Lower bounds from smaller clusters, for a biexciton with hole masses 10 and 3 and electron masses 1.5 and 1

Four point charges move in continuous three-dimensional space, with H = Σ pᵢ²/2mᵢ + Σᵢ<ⱼ qᵢqⱼ/rᵢⱼ and ħ = 1. Particles 1 to 4 have charges +1, +1, −1, −1 and masses 10, 3, 1.5, 1. E is the bottom of the spectrum, at zero total momentum. Labels such as 13 name groups of particles. Bound E by splitting H.

Bounds are rounded outwards (lower ones down, upper ones up), with the hydrogen molecules' inverse masses and each ν in the sums over pairs rounded down. Gaps, and percentages of them, come from the printed numbers.

If H is split into pieces, E is at least the sum of their ground energies. An attraction −g/r with kinetic energy νk²/2, where the momentum k is conjugate to the separation, has the ground energy −g²/(2ν). An isolated pair has ν = 1/mᵢ + 1/mⱼ:
attracting pairs | g | ν | energy alone
13 | 1 | 23/30 | −15/23
14 | 1 | 1.1 | −5/11
23 | 1 | 1 | −0.5
24 | 1 | 4/3 | −0.375

Drop the repulsions (12, 34) and divide each particle's kinetic energy equally among its attractions. Rounded down, the pairs get ν₁₃ = 0.3833; ν₁₄ = 0.55; ν₂₃ = 0.5; ν₂₄ = 2/3, so E ≥ −½[1/0.3833 + 1/0.55 + 1/0.5 + 1/(2/3)] ≥ −3.9636. Better, particle 1 gives 0.66 to 13 and 0.34 to 14; 2 gives 0.95 to 23 and 0.05 to 24; 3 gives 0.69 to 13 and 0.31 to 23; 4 gives 0.49 to 14 and 0.51 to 24. Then ν₁₃ = 0.526; ν₁₄ = 0.524; ν₂₃ = 0.5233; ν₂₄ = 0.5266, and E ≥ −½[1/0.526 + 1/0.524 + 1/0.5233 + 1/0.5266] ≥ −3.8098.

At zero total momentum p₁ can be eliminated, and any combination Σcₙpₙ with cⱼ − cᵢ = 1 (and c₁ = 0) is conjugate to the separation of i and j. A semidefinite program picks
k₁₃ = 0.369p₂ + p₃ + 0.187p₄, ν₁₃ = 0.594
k₁₄ = 0.256p₂ + 0.121p₃ + p₄, ν₁₄ = 0.741
k₂₃ = −0.529p₂ + 0.471p₃ − 0.157p₄, ν₂₃ = 0.688
k₂₄ = −0.37p₂ − 0.099p₃ + 0.63p₄, ν₂₄ = 0.806
To three decimals, Σνk² is 0.432p₂² + 0.765p₃² + 1.099p₄² + 0.2p₂·p₃ + 0.2p₂·p₄ + 0.199p₃·p₄, and twice the kinetic energy is 0.433p₂² + 0.767p₃² + 1.1p₄² + 0.2p₂·p₃ + 0.2p₂·p₄ + 0.2p₃·p₄. Unrounded, the latter minus the former is positive semidefinite. So E ≥ −½[1/0.594 + 1/0.741 + 1/0.688 + 1/0.806] ≥ −2.8637.

A triple can also keep part of a repulsion. Each takes a positive part of the kinetic form, which fixes its three ν (rounded here, with their shares of the isolated values; the rest of each is spent in triples that lack that pair). Its energy is at least inf (hφ)/φ for its Hamiltonian h and any φ > 0 (Barta). Here log φ is a polynomial of 255 terms in compactified distances, and Bernstein expansions verify the infimum. With optimized shares:
134: potential −0.46/r₁₃ − 0.55/r₁₄ + 0.54/r₃₄, with ν₁₃ = 0.3118 (41%), ν₁₄ = 0.4345 (40%), ν₃₄ = 0.3027 (18%). Its pair 14 alone would have −0.3481, and the triple is above −0.35155.
234: potential −0.37/r₂₃ − 0.46/r₂₄ + 0.46/r₃₄, with ν₂₃ = 0.3299 (33%), ν₂₄ = 0.4741 (36%), ν₃₄ = 0.0551 (3.3%). Its pair 24 alone would have −0.2232, and the triple is above −0.22456.
123: potential −0.54/r₁₃ − 0.63/r₂₃ + 0.62/r₁₂, with ν₁₃ = 0.4388 (57%), ν₂₃ = 0.5856 (59%), ν₁₂ = 0.0357 (8.2%). Its pair 23 alone would have −0.3389, and the triple is above −0.36907.
124: potential −0.45/r₁₄ − 0.54/r₂₄ + 0.38/r₁₂, with ν₁₄ = 0.5934 (54%), ν₂₄ = 0.7136 (54%), ν₁₂ = 0.0181 (4.2%). Its pair 24 alone would have −0.2043, and the triple is above −0.26530.
So E ≥ −0.35155 − 0.22456 − 0.36907 − 0.26530 ≥ −1.2105.

Alternatively, keep all six forces. At each distance R of its nuclei, a hydrogen molecule's electrons lie above the clamped curve W(R), which includes 1/R and is bounded below separately. Let −ε(s) be the resulting lower bound on the nuclear motion sk²/2 + W, so that ε(0) = 1.1746. Let 3 and 4 play the molecule's electrons, with an inverse mass of at least a = 0.6666, and keep only the relative motion of 1 and 2, whose inverse masses, rounded down, add up to ν = 0.4333. Scaling gives s = ν/a ≥ 0.65, and E ≥ −ε/a = −1.0118/0.6666 ≥ −1.5179. Better, give a share θ of the whole potential to this molecule, with a = 0.6666, and the rest to a second, of opposite charges, in which 1 and 2 play the electrons, with inverse mass b = 0.1. What is left lets the nuclei vibrate with s = (0.4333 − 2b)/a ≥ 0.34 and (1.6666 − 2a)/b ≥ 3.3. So E ≥ −1.0366θ²/a − 1.0118(1 − θ)²/b, whose maximum, near θ = 0.867, is at least −1.3479. The value ε = 1.0118 isn't set by the well, but is all that is proved about W beyond R = 170.

From above, 200 correlated Gaussians give E ≤ −1.0497, in ball arithmetic. Relative to that energy:
pieces | E ≥ | gap | seconds
pairs, equal shares | −3.9636 | 278% | –
pairs, tuned shares | −3.8098 | 263% | –
pairs, mixed momenta | −2.8637 | 173% | 0.05
triples | −1.2105 | 15% | 110
one hydrogen molecule | −1.5179 | 45% | –
two hydrogen molecules | −1.3479 | 28% | –
Thus −1.2105 ≤ E ≤ −1.0497, from the row for triples. Triples close 91% of the gap that pairs leave.

The rest is uncertified. The triples' own trial energies add up to −1.2029, so up to about 4.7% of their gap comes from bounding them, and the rest from the splitting. With the repulsions dropped, the best triples would give about −2.75. In the Gaussian state the repulsion is 0.469 (12) and 0.432 (34), or 50% of the pairs' gap of 1.8140. Each triple's mean in that state exceeds its bound. The last column is the loss, relative to |E|, of the best splitting without that triple and its copies.
triple | mean | excess, over all copies | loss without it
134 | −0.30163 | 0.04992 | 19%
234 | −0.17300 | 0.05156 | 15%
123 | −0.34298 | 0.02609 | 36%
124 | −0.23212 | 0.03318 | 20%

The relaxations' optimal ⟨1/r⟩, beside the Gaussian state's:
pairs | coupling | pairs' optimum | triples' optimum | Gaussians
12 | +1 | dropped | 0.46 | 0.469
13 | −1 | 1.68 | 1.0 | 1.11
14 | −1 | 1.35 | 0.72 | 0.586
23 | −1 | 1.45 | 0.74 | 0.618
24 | −1 | 1.24 | 0.70 | 0.682
34 | +1 | dropped | 0.32 | 0.432